Proving Temple's hypothesis for ¹Ag, ³Bu and ¹Bu in He₂H₃⁵⁺ (flat bow tie, R = 1.5 bohr)

Two electrons move in the continuum around fixed nuclei: the equilateral triangles H(1)–He(1)–H(2) and H(1)–H(3)–He(2), of side R, point in opposite directions from H(1), in one plane, with He(1) on the same side as H(3), where R = 1.5. In atomic units Ĥ = h₁ + h₂ + 1/r₁₂, with h = −∇²/2 − 1/r_H(1) − 2/r_He(1) − 1/r_H(2) − 1/r_H(3) − 2/r_He(2). Energies omit the nuclear repulsion, 2·1/1.5 + 4·2/1.5 + 2·2/2.598 + 1/3 + 4/3 ≈ 9.873. The point group is C2h, with H(1) at (0, 0, 0), He(1) at (1.50, 0, 0) and H(2) at (0.75, −1.30, 0) and the others placed by symmetry. In each of the sectors ¹Ag (totally symmetric), ³Bu (transforming like x) and ¹Bu, the levels are E₀ ≤ E₁ ≤ …, with each multiplet counted once. How much repulsion must a bound on E₁ keep for Temple's inequality to bound E₀?

Bounds are rounded outwards (lower ones and ρ down, upper ones up). Gaps and widths come from the printed numbers, and the gaps are rounded up.

For a normalized ψ of K symmetrized correlated Gaussians, λ = ⟨Ĥ⟩ is an upper bound and r = (Ĥ − λ)ψ is the residual. If λ < ρ ≤ E₁, then (Ĥ − E₀)(Ĥ − ρ) ≥ 0, which gives Temple's E₀ ≥ λ − ‖r‖²/(ρ − λ). Even with half its kinetic energy, h is certified to stay above −7.7. So with T the electrons' kinetic energy and any s > 0, Ĥ + c ≥ (T + s)/2 for c = 15.4 + s/2. Dividing the product by Ĥ + c discounts the residual's short wavelengths, and gives the weighted bound E₀ ≥ λ − μ(ρ + c)/(ρ − λ) for a certified μ ≥ 2⟨r|(T + s)⁻¹|r⟩. Both norms are rounded up far enough to cover the rounding of λ.

The states of h below −1.41 are counted by the eigenvalues above 1 of its Birman–Schwinger kernel. Expanding that in 1925 Sturmians, with a bound on the rest, shows that eigenvalue number 21 is at most 0.966, so there are only 20: 7×ag + 7×bu + 4×au + 2×bg. Gaussian orbitals |i⟩ approximate those, and 3×ag + 2×bg + 4×bu + au more allow for correlation. Bounds on their residuals prove h ≥ Σ eᵢ|i⟩⟨i| − 1.41(1 − P), where P projects on all 30. These are the main ones used below, with their radius about the centre of charge, their mean inverse distance from each kind of centre (which shows where they sit) and their e:

orbital | √⟨r²⟩ | ⟨1/r_H(1)⟩ | ⟨1/r_He(1)⟩ | ⟨1/r_H(2)⟩ | e
1ag | 1.36 | 1.02 | 0.98 | 0.63 | −4.709
1bu | 1.59 | 0.71 | 1.19 | 0.58 | −4.404
2ag | 1.50 | 1.10 | 0.95 | 0.60 | −3.429
2bu | 1.67 | 0.72 | 0.57 | 0.83 | −3.205
3ag | 1.9 | 0.72 | 0.54 | 0.82 | −2.702
4ag | 2.3 | 0.58 | 0.49 | 0.45 | −2.250
3bu | 2.6 | 0.55 | 0.55 | 0.45 | −2.044
5bu | 2.9 | 0.47 | 0.41 | 0.42 | −1.729

Without repulsion a configuration has its bare energy, the sum of its e. A state with an electron outside P is only known to lie above −4.709 − 1.41 = −6.119, a ceiling on every bound from these orbitals. Bazley's projection restores part of the repulsion: by Cauchy–Schwarz, 1/r₁₂ is at least the operator that is (Q r₁₂ Q)⁻¹ on a set Q of configurations and 0 elsewhere, so that replacement lowers every level. A bound is set either by an eigenvalue of the matrix inside Q or by something left outside. Q starts from the lowest two configurations. Each later step adds the lowest one outside if that holds the bound down, and otherwise the one that gains most at that step. The first few give a certificate: with their bare energies D on a diagonal and a rounded matrix M ≥ Q r₁₂ Q, completing squares in D + M⁻¹ − x leaves as many negative ones as there are eigenvalues below x. That is done with the exact M⁻¹ and shown rounded, without terms under 0.0005, and rounding M and x can leave it a little below the table's row for the same configurations. The conclusions use each table's last row, and not these short certificates. Each table also shows how far below λ the two bounds on E₀ fall with that ρ, rounded up.

¹Ag has 10·11/2 (ag⊗ag) + 11·12/2 (bu⊗bu) + 5·6/2 (au⊗au) + 4·5/2 (bg⊗bg) = 146 configurations. With K = 256 (120 s), λ = −8.791058, ‖r‖² = 0.109, s = 2, c = 16.4 and μ = 1.24×10⁻⁵.

added to Q | its bare energy | ρ set by | ρ | ρ − λ | Temple gap | weighted gap
nothing |  | (1bu)² | −8.808 | −0.016942 | no bound | no bound
(1ag)² | −4.709 − 4.709 = −9.418 | (1bu)² | −8.808 | −0.016942 | no bound | no bound
(1bu)² | −4.404 − 4.404 = −8.808 | Q's matrix | −8.144 | 0.647058 | 0.169 | 0.000159
(2ag)² | −3.429 − 3.429 = −6.858 | 1ag 2ag | −8.138 | 0.653058 | 0.167 | 0.000157
1ag 2ag | −4.709 − 3.429 = −8.138 | Q's matrix | −8.120 | 0.671058 | 0.163 | 0.000154
1bu 3bu | −4.404 − 2.044 = −6.448 | Q's matrix | −8.112 | 0.679058 | 0.161 | 0.000152
1ag 4ag | −4.709 − 2.250 = −6.959 | Q's matrix | −8.108 | 0.683058 | 0.160 | 0.000151
all 146 |  | Q's matrix | −8.058 | 0.733058 | 0.149 | 0.000142

In this order it takes two configurations to lift ρ above λ. For the first three, with x = −8.119:

rows of M | rows of M⁻¹, to four decimals | diagonal of D + M⁻¹ − x
1.731  −0.661  −0.099 | 0.6739  0.2402  0.0789 | −0.6251
−0.661  1.968  −0.346 | 0.2402  0.6106  0.1237 | −0.0784
−0.099  −0.346  1.900 | 0.0789  0.1237  0.5530 | 1.8140

The quadratic form is about 1.814(v₃ + 0.043v₁ + 0.068v₂)² − 0.628(v₁ − 0.374v₂)² + 0.0009v₂². Outside Q nothing is below 1ag 2ag at −8.138, so E₁ ≥ −8.138.

³Bu has 10·11 (ag⊗bu) + 5·4 (au⊗bg) = 130 configurations. With K = 256 (120 s), λ = −8.6873820, ‖r‖² = 0.0918, s = 5, c = 17.9 and μ = 5.15×10⁻⁶.

added to Q | its bare energy | ρ set by | ρ | ρ − λ | Temple gap | weighted gap
nothing |  | 1ag 2bu | −7.914 | 0.7733820 | 0.119 | 0.0000665
1ag 1bu | −4.709 − 4.404 = −9.113 | 1ag 2bu | −7.914 | 0.7733820 | 0.119 | 0.0000665
1ag 2bu | −4.709 − 3.205 = −7.914 | 1bu 2ag | −7.833 | 0.8543820 | 0.108 | 0.0000607
1bu 2ag | −4.404 − 3.429 = −7.833 | Q's matrix | −7.458 | 1.2293820 | 0.0747 | 0.0000438
1bu 3ag | −4.404 − 2.702 = −7.106 | Q's matrix | −7.452 | 1.2353820 | 0.0744 | 0.0000436
2bu 3ag | −3.205 − 2.702 = −5.907 | Q's matrix | −7.447 | 1.2403820 | 0.0741 | 0.0000435
1ag 5bu | −4.709 − 1.729 = −6.438 | Q's matrix | −7.443 | 1.2443820 | 0.0738 | 0.0000433
all 130 |  | Q's matrix | −7.424 | 1.2633820 | 0.0727 | 0.0000428

Dropping the repulsion already gives ρ > λ. For the first three, with x = −7.459:

rows of M | rows of M⁻¹, to four decimals | diagonal of D + M⁻¹ − x
2.54  −0.02  −0.58 | 0.4177  −0.0039  0.1051 | −1.2363
−0.02  2.15  0.16 | −0.0039  0.4676  −0.0334 | 0.0126
−0.58  0.16  2.31 | 0.1051  −0.0334  0.4616 | 0.0876

The quadratic form is about −1.236(v₁ + 0.003v₂ − 0.085v₃)² + 0.0966(v₃ − 0.349v₂)² + 0.0008v₂². Outside Q nothing is below 1bu 3ag at −7.106, so E₁ ≥ −7.459, against the table's −7.458.

¹Bu has 10·11 (ag⊗bu) + 5·4 (au⊗bg) = 130 configurations. With K = 256 (120 s), λ = −8.138059, ‖r‖² = 0.112, s = 5, c = 17.9 and μ = 1.62×10⁻⁵.

added to Q | its bare energy | ρ set by | ρ | ρ − λ | Temple gap | weighted gap
nothing |  | 1ag 2bu | −7.914 | 0.224059 | 0.500 | 0.000723
1ag 1bu | −4.709 − 4.404 = −9.113 | 1ag 2bu | −7.914 | 0.224059 | 0.500 | 0.000723
1ag 2bu | −4.709 − 3.205 = −7.914 | 1bu 2ag | −7.833 | 0.305059 | 0.368 | 0.000535
1bu 2ag | −4.404 − 3.429 = −7.833 | Q's matrix | −7.391 | 0.747059 | 0.150 | 0.000228
2ag 2bu | −3.429 − 3.205 = −6.634 | Q's matrix | −7.382 | 0.756059 | 0.149 | 0.000226
1ag 5bu | −4.709 − 1.729 = −6.438 | Q's matrix | −7.374 | 0.764059 | 0.147 | 0.000224
1bu 3ag | −4.404 − 2.702 = −7.106 | Q's matrix | −7.367 | 0.771059 | 0.146 | 0.000222
all 130 |  | Q's matrix | −7.344 | 0.794059 | 0.142 | 0.000216

Dropping the repulsion already gives ρ > λ. For the first three, with x = −7.392:

rows of M | rows of M⁻¹, to four decimals | diagonal of D + M⁻¹ − x
1.212  −0.018  −0.340 | 0.8785  0.0293  0.1889 | −0.8425
−0.018  1.856  −0.204 | 0.0293  0.5474  0.0754 | 0.0254
−0.340  −0.204  1.613 | 0.1889  0.0754  0.6693 | 0.2283

The quadratic form is about −0.842(v₁ − 0.035v₂ − 0.224v₃)² + 0.271(v₃ + 0.303v₂)² + 0.0016v₂². Outside Q nothing is below 1bu 3ag at −7.106, so E₁ ≥ −7.392, against the table's −7.391.

Below, E₀ is enclosed by λ and the smallest gap. Separate Ritz calculations bound E₁ from above. The width of E₀'s enclosure is given relative to the ionization energy (the ion's ground energy, from a separate trial function, less this level's upper bound: −4.708 + 8.791 = 4.083 for ¹Ag, −4.708 + 8.687 = 3.979 for ³Bu, −4.708 + 8.138 = 3.430 for ¹Bu).

sector | leading configurations of E₀ → E₁ (uncertified) | E₀ | width | E₁ | E₁ − E₀
¹Ag | (1ag)² (83%) → (1bu)² (71%) | [−8.791200, −8.791058] | 0.0035% | [−8.058, −8.004] | [0.733, 0.788]
³Bu | 1ag 1bu (99%) → 1ag 2bu (87%) | [−8.6874248, −8.6873820] | 0.0011% | [−7.424, −7.415] | [1.263, 1.273]
¹Bu | 1ag 1bu (92%) → 1ag 2bu (86%) | [−8.138275, −8.138059] | 0.0063% | [−7.344, −7.319] | [0.794, 0.820]

The second Ritz value of ψ's Gaussians, −7.402 in ³Bu and −7.297 in ¹Bu, is above E₁ and would be a false ρ. The lowest triplet is ³Bu, as the same methods give ³Ag ≥ −7.578, ³Au ≥ −6.985 and ³Bg ≥ −6.709.